30 free fermions in an octomino

· · A ·
B C D E
F G H ·

A to H are unit squares. Spinless fermions fill the lowest 30 levels λₙ of the continuum −∇² in their union, which has hard walls. Bound each level and the total energy. How evenly do they spread?

Bounds are rounded outwards (lower ones down, upper ones up). Gaps and percentages come from the printed bounds.

With area 8, the Li–Yau bound on the sum is 2π×30²/8 ≥ 706.8. Cutting the region into rectangles, and freeing each side that isn't entirely wall, lowers every level. A rectangle's levels are π² times the sum of (half-waves/length)² along x and y:

piece | size | hard on | levels/π²
A | 1×1 | left, right, top | 1 + (1/2)² = 5/4; 1 + (3/2)² = 13/4; 2² + (1/2)² = 17/4; too high: 2² + (3/2)² = 25/4
BCDFGH | 3×2 | left, bottom | (1/6)² + (1/4)² = 13/144; (1/2)² + (1/4)² = 5/16; (1/6)² + (3/4)² = 85/144; (5/6)² + (1/4)² = 109/144; (1/2)² + (3/4)² = 13/16; (5/6)² + (3/4)² = 181/144; (7/6)² + (1/4)² = 205/144; (1/6)² + (5/4)² = 229/144; (1/2)² + (5/4)² = 29/16; (7/6)² + (3/4)² = 277/144; (5/6)² + (5/4)² = 325/144; (3/2)² + (1/4)² = 37/16; (3/2)² + (3/4)² = 45/16; (7/6)² + (5/4)² = 421/144; (1/6)² + (7/4)² = 445/144; (1/2)² + (7/4)² = 53/16; (11/6)² + (1/4)² = 493/144; (5/6)² + (7/4)² = 541/144; (3/2)² + (5/4)² = 61/16; (11/6)² + (3/4)² = 565/144; (7/6)² + (7/4)² = 637/144; (13/6)² + (1/4)² = 685/144; (11/6)² + (5/4)² = 709/144; (1/6)² + (9/4)² = 733/144; too high: (13/6)² + (3/4)² = 757/144
E | 1×1 | right, bottom, top | (1/2)² + 1 = 5/4; (3/2)² + 1 = 13/4; (1/2)² + 2² = 17/4; too high: (3/2)² + 2² = 25/4

Hard partitions raise every level:

piece | size | levels/π²
A, E | 1×1 | 1 + 1 = 2; 1 + 2² = 5; 2² + 1 = 5; too high: 2² + 2² = 8
BCDFGH | 3×2 | (1/3)² + (1/2)² = 13/36; (2/3)² + (1/2)² = 25/36; (1/3)² + 1 = 10/9; 1 + (1/2)² = 5/4; (2/3)² + 1 = 13/9; 1 + 1 = 2; (4/3)² + (1/2)² = 73/36; (1/3)² + (3/2)² = 85/36; (2/3)² + (3/2)² = 97/36; (4/3)² + 1 = 25/9; (5/3)² + (1/2)² = 109/36; 1 + (3/2)² = 13/4; (5/3)² + 1 = 34/9; (4/3)² + (3/2)² = 145/36; (1/3)² + 2² = 37/9; 2² + (1/2)² = 17/4; (2/3)² + 2² = 40/9; 1 + 2² = 5; 2² + 1 = 5; (5/3)² + (3/2)² = 181/36; (7/3)² + (1/2)² = 205/36; (4/3)² + 2² = 52/9; 2² + (3/2)² = 25/4; (1/3)² + (5/2)² = 229/36; too high: (7/3)² + 1 = 58/9

Crouzeix–Raviart levels μₙ on triangles of diameter at most h give 1/λₙ ≤ 1/μₙ + (0.1893h)² (Liu). This proves λ₃₅ ≥ 67.4, which lets the Lehmann–Goerisch method turn 34 piecewise polynomial Ritz functions into lower bounds. Level by level, there are four lower bounds and two upper ones:

n | ≥ cut | ≥ enclosing 4×3 box | ≥ Liu | ≥ Lehmann | ≤ Ritz | ≤ partitioned
1 | 0.89 | 1.71 | 3.35 | 3.36706 | 3.36707 | 3.57
2 | 3.08 | 3.56 | 6.05 | 6.07664 | 6.07665 | 6.86
3 | 5.82 | 5.00 | 9.21 | 9.25991 | 9.25993 | 10.97
4 | 7.47 | 6.64 | 11.18 | 11.22621 | 11.22622 | 12.34
5 | 8.01 | 6.85 | 12.82 | 12.87924 | 12.87926 | 14.26
6 | 12.33 | 9.93 | 14.64 | 14.71024 | 14.71026 | 19.74
7 | 12.33 | 10.48 | 15.53 | 15.59530 | 15.59531 | 19.74
8 | 12.40 | 10.96 | 19.64 | 19.73920 | 19.73921 | 19.74
9 | 14.05 | 12.33 | 19.74 | 19.84080 | 19.84082 | 20.02
10 | 15.69 | 14.25 | 22.54 | 22.66370 | 22.66373 | 23.31
11 | 17.88 | 15.42 | 24.62 | 24.77524 | 24.77526 | 26.60
12 | 18.98 | 16.51 | 25.44 | 25.62120 | 25.62124 | 27.42
13 | 22.27 | 18.16 | 28.32 | 28.51254 | 28.51257 | 29.89
14 | 22.82 | 19.73 | 29.49 | 29.71356 | 29.71360 | 32.08
15 | 27.75 | 19.80 | 32.21 | 32.45327 | 32.45331 | 37.29
16 | 28.85 | 20.01 | 34.25 | 34.54586 | 34.54591 | 39.76
17 | 30.49 | 23.09 | 37.60 | 38.04484 | 38.04501 | 40.58
18 | 32.07 | 23.30 | 38.18 | 38.53292 | 38.53299 | 41.95
19 | 32.07 | 25.29 | 40.66 | 40.98127 | 40.98149 | 43.87
20 | 32.69 | 26.59 | 41.52 | 41.97592 | 41.97606 | 49.35
21 | 33.78 | 27.41 | 42.15 | 42.52146 | 42.52169 | 49.35
22 | 37.07 | 28.03 | 43.87 | 44.26542 | 44.26566 | 49.35
23 | 37.62 | 29.88 | 45.99 | 46.43100 | 46.43126 | 49.35
24 | 38.72 | 31.32 | 48.81 | 49.34777 | 49.34812 | 49.35
25 | 41.94 | 32.07 | 48.81 | 49.34777 | 49.34812 | 49.35
26 | 41.94 | 32.96 | 48.81 | 49.41022 | 49.41043 | 49.63
27 | 43.65 | 32.96 | 53.47 | 54.19324 | 54.19380 | 56.21
28 | 46.94 | 34.61 | 54.40 | 55.01764 | 55.01872 | 57.03
29 | 48.59 | 37.28 | 56.87 | 57.66050 | 57.66148 | 61.69
30 | 50.23 | 39.75 | 59.60 | 60.38570 | 60.38874 | 62.79

Below, bracketing sums the cut and partitioned columns, and the finer Liu row and the last row sum theirs. The other rows are separate runs. Rows with a polynomial degree use Lehmann–Goerisch and Ritz, on meshes that are plain or graded towards the re-entrant corners. Liu's totals are compared with the last upper bound.

method | size | total ≥ | total ≤ | gap/upper | time
bracketing | 3 and 3 pieces | 778 | 1054 | 26% | –
Liu, h = 0.25 | 740 edges | 854.0 | – | 13% | 0.1 s
Liu, h = 0.063 | 12176 edges | 969.7 | – | 0.96% | 4.2 s
degree 2 | 229 functions | no bound, as Ritz value 34 is 69.86 | 1009 | – | 30 ms
degree 3 | 535 functions | 967 | 982 | 1.5% | 0.1 s
degree 3, graded | 841 functions | 971.5 | 981.0 | 0.97% | 0.2 s
degree 5, graded | 3271 functions | 979.0956 | 979.1040 | 0.00086% | 0.7 s

A uniform gas would have 3.75 particles per unit area. The trial determinant has these densities, uncertified:

   ·    · 3.21    ·
3.49 4.20 4.74 3.11
3.53 4.05 3.67    ·